Li²⁺ in a spherical cavity with a harmonic potential: local-energy bounds

In atomic units, H = −½∇² − 3/r + 32r² acts in the 3D continuum region r < 0.5, with ψ = 0 at r = 0.5. Bound E, the lowest level with ℓ = 1, from both sides. Levels are counted within that sector.

Bounds, including intermediate ones, are rounded outwards (lower ones down, upper ones up). Gaps and shortfalls come from the printed numbers.

The term 32r² is at least 0. Removing the wall at r = 0.5 lowers every level, to the Coulomb level n = 1 + 1 = 2, so E ≥ −3²/(2·2²) = −1.125. A share 0.17 of the kinetic energy holds −3/r above its level n = 2, −1.125/0.17. The other 0.83 sees the empty cavity, whose lowest level exceeds 40.38, so E ≥ 0.83·40.38 − 1.125/0.17 ≥ 26.89. The tangent 3/r ≤ (11/32)/r² + 72/11 turns the empty cavity's Bessel order 3/2 into 5/4. That function's first positive zero exceeds 4.165, so E ≥ 4.165²/0.5 − 72/11 ≥ 28.14.

Put r = ½x and write the radial function as r f(x). On 0 < x < 1,
  Hf = [−2x f″ − 8f′ − (6 − 8x³)f]/x.
The boundary condition is f(1) = 0. If f > 0 inside, E lies between the extremes of the local energy e = Hf/f (Barta). For e to stay finite, f needs f′(0) = −(3/4)f(0) (the cusp) and f″(1) = −4f′(1).

For f = a₀ + a₁x + a₂x² + a₃x³ that means 3a₀ + 4a₁ = 0, a₀ + a₁ + a₂ + a₃ = 0 and 2a₁ + 5a₂ + 9a₃ = 0, so f = 16 − 12x − 15x² + 11x³ = (1 − x)(16 + 4x − 11x²). Then e = (372 + 66x + 128x² + 32x³ − 88x⁴)/(16 + 4x − 11x²), which is least near x = 0.04 and greatest at x = 1, so 23.2 ≤ E ≤ 170/3.

Degree 4 allows:
  f = (1 − x)(12 + 3x − 17x² + 7x³) = 12 − 9x − 20x² + 24x³ − 7x⁴,
  f′ = −9 − 40x + 72x² − 28x³,
  f″ = −40 + 144x − 84x²,
  x·Hf = 454x − 744x² + 344x³ − 30x⁴ − 160x⁵ + 192x⁶ − 56x⁷,
  e = (454 − 290x + 54x² + 24x³ − 136x⁴ + 56x⁵)/(12 + 3x − 17x² + 7x³).
Expand both polynomials in x^j(1 − x)^(5 − j):
j | numerator | denominator | ratio
0 | 454 | 12 | 37.83
1 | 1980 | 63 | 31.43
2 | 3434 | 115 | 29.86
3 | 2986 | 94 | 31.77
4 | 1184 | 35 | 33.83
5 | 162 | 5 | 32.40
The denominators are positive, so f has no other zero and e is a weighted mean of the ratios. Rows 2 and 0, rounded outwards, prove 29.86 ≤ E ≤ 37.84. Subdivision sharpens that to 31.47 ≤ E ≤ 37.84, with e least near x = 0.48.

Degree 6 does better:
  f = (1 − x)(36 + 9x − 40x² − 11x³ + 31x⁴ − 10x⁵) = 36 − 27x − 49x² + 29x³ + 42x⁴ − 41x⁵ + 10x⁶,
  f′ = −27 − 98x + 87x² + 168x³ − 205x⁴ + 60x⁵,
  f″ = −98 + 174x + 504x² − 820x³ + 300x⁴,
  x·Hf = 1142x − 750x² − 2238x³ + 2812x⁴ − 1226x⁵ + 172x⁶ + 336x⁷ − 328x⁸ + 80x⁹,
  e = (1142 + 392x − 1846x² + 966x³ − 260x⁴ − 88x⁵ + 248x⁶ − 80x⁷)/(36 + 9x − 40x² − 11x³ + 31x⁴ − 10x⁵).
Expand both polynomials in x^j(1 − x)^(7 − j):
j | numerator | denominator | ratio
0 | 1142 | 36 | 31.722
1 | 8386 | 261 | 32.130
2 | 24488 | 770 | 31.803
3 | 37586 | 1184 | 31.745
4 | 32954 | 1027 | 32.088
5 | 16330 | 508 | 32.146
6 | 4272 | 135 | 31.644
7 | 474 | 15 | 31.600
Rows 7 and 5 prove 31.600 ≤ E ≤ 32.146. Subdivision sharpens that to 31.600 ≤ E ≤ 31.949, with e least at x = 1.

The next level in the sector is Δ ≈ 76.0 higher. Polynomials fitted to flatten e about a numerical solution's energy, checked exactly, give:
degree | lower | upper | gap/Δ | seconds
5 | 30.8 | 33.1 | 0.030 | 0.01
7 | 31.872 | 31.952 | 0.0011 | 0.01
9 | 31.9117 | 31.9135 | 2.4e-5 | 0.02
11 | 31.912610 | 31.912636 | 3.4e-7 | 0.02

At E ≈ 31.91 the eigenfunction's series begins 1 − 0.75x − 1.37x² + 0.893x³ + 0.828x⁴ − 0.493x⁵, and f/36 begins 1 − 0.75x − 1.36x² + 0.806x³ + 1.17x⁴ − 1.14x⁵. The printed f of degree 6 has ⟨r⟩ ≈ 0.2851, against 0.2851 for the eigenfunction (both uncertified). Its bounds are 0.0046 Δ apart, while its mean energy is only 8.9e-8 Δ above E (from unrounded values). The comparison bounds fall short of the best upper bound by 0.43 Δ (free atom), 0.066 Δ (shared kinetic energy) and 0.050 Δ (inverse-square tangent).

The sector's lowest level of H + g/r is concave in g, with slope ⟨1/r⟩. Local-energy bounds put it above 35.773 at g = 1, above 27.999 at g = −1 and below 31.913 at g = 0. The two chords give 3.860 ≤ ⟨1/r⟩ ≤ 3.914.